The transverse-field Ising model on a polyhedron of 8 triangles, 2 quadrilaterals and 1 hexagon, at Γ = 1

With Pauli matrices on 10 sites, H = C − Γ Σ Xᵢ and C = Σ J ZᵢZⱼ over 19 bonds:
J = 2 on 2–5, 3–5, 4–5, 6–7, 6–9, 6–10
J = 1 on 2–3, 2–7, 3–4, 4–10, 7–9, 9–10
J = −1 on 1–2, 1–3, 1–4, 5–6, 7–8, 8–9, 8–10
Bound the lowest energy E₀.

Bounds are rounded outwards (lower ones down, upper ones up), and the values g(b) are rounded down before they are summed. Errors come from the printed bounds.

C is least, −15, in 2 configurations, such as {1,2,3,4,6} down, which frustrates 2–3, 3–4, 5–6, 7–9, 9–10. So −15 − 10×1 = −25 ≤ E₀ ≤ −15. Give each site half of its bonds' energy, of size at most ½Σ|J|. Xᵢ anticommutes with that, so E₀ ≥ −2×√(1² + 1.5²) − 6×√(1² + 2.5²) − 2×√(1² + 3.5²) ≥ −27.042. That ignores frustration. Sharing out only 0.3C, and bounding the rest by C's minimum, E₀ ≥ −0.7×15 − 2×√(1² + 0.45²) − 6×√(1² + 0.75²) − 2×√(1² + 1.05²) ≥ −23.094.

No off-diagonal element is positive, so E₀ ≥ min Hψ/ψ over configurations, for any ψ > 0 (Barta). Take ψ = r^(C/2) with r = 0.744. If flipping site i raises C by 2bᵢ, then Hψ/ψ = Σ g(bᵢ) with g(b) = −b/2 − 0.744ᵇ, which is at least −3.627 at b = 7, −2.728 at 5, −1.912 at 3, −1.244 at 1, −0.845 at −1, −0.929 at −3, −1.887 at −5, −4.425 at −7. The worst configuration at 8 of the 19 values of C:
C | configurations | down spins of the worst | Hψ/ψ
−15 | 2 | {1,2,3,4,6} | 2g(5) + 6g(3) + 2g(1) ≥ −19.416
−13 | 6 | {5,6} | 2g(7) + 2g(3) + 6g(1) ≥ −18.542
−11 | 22 | {1,2,4,6,9} | 4g(5) + 4g(1) + 2g(−1) ≥ −17.578
−3 | 144 | {1,2,6} | 2g(5) + 2g(3) + 2g(1) + g(−1) + 2g(−3) + g(−5) ≥ −16.358
3 | 106 | {3,5} | 3g(3) + 2g(1) + g(−1) + 3g(−3) + g(−7) ≥ −16.281
7 | 52 | {1,6} | g(5) + g(3) + 3g(1) + g(−3) + 3g(−5) + g(−7) ≥ −19.387
9 | 38 | {3,5,8} | 2g(3) + 2g(1) + g(−1) + g(−3) + 3g(−5) + g(−7) ≥ −18.172
23 | 2 | {1,8} | 2g(−3) + 8g(−5) ≥ −16.954
The other 11 values of C give at least −18.198, so Barta's bound is E₀ ≥ −19.416.

The eigenvector certifies −17.15713 ≤ E₀ ≤ −17.15712. It has mean X ≈ 0.43, and weight ≈ 0.52 on the 2 minima of C. Optimized Barta and Rayleigh bounds, with sizes counted after symmetry, and errors from that upper end relative to the 2.15712 that it gains below −15:
  log ψ ∝ C (1 parameter): −19.413 (105%) and −16.515 (30%)
  a weight per bond (7 parameters): −18.115 (44%) and −16.942 (10%)
  + ZᵢZⱼ at distance 2 (13 parameters, 0.1 s): −17.380 (10%) and −17.101 (2.6%)
  + all ZᵢZⱼ (18 parameters): −17.322 (7.6%) and −17.111 (2.1%)
  + any function of each bᵢ (27 parameters, 0.1 s): −17.220 (2.9%) and −17.143 (0.65%)
Minimizing ⟨H⟩ subject only to ⟨O†O⟩ ≥ 0 needs no enumeration. It gives −17.889 (34%; 58 moments) with O spanned by 1 and single Paulis, −17.806 (30%; 135 moments) with bond ZZ too and −17.179 (1.0%; 915 moments, 1 s) with all bond strings.

The two simple lower bounds at other fields, each retuned, with wC shared out among the sites and the rest bounded by C's minimum:
Γ | w | anticommutation ≥ | r | Barta ≥ | E₀ ≤
0.25 | 0.05 | −17.06 | 0.59 | −15.64 | −15.13
3 | 0.85 | −39.28 | 0.8691 | −35.01 | −32.60
10 | 1 | −103.26 | 0.9532 | −101.82 | −100.86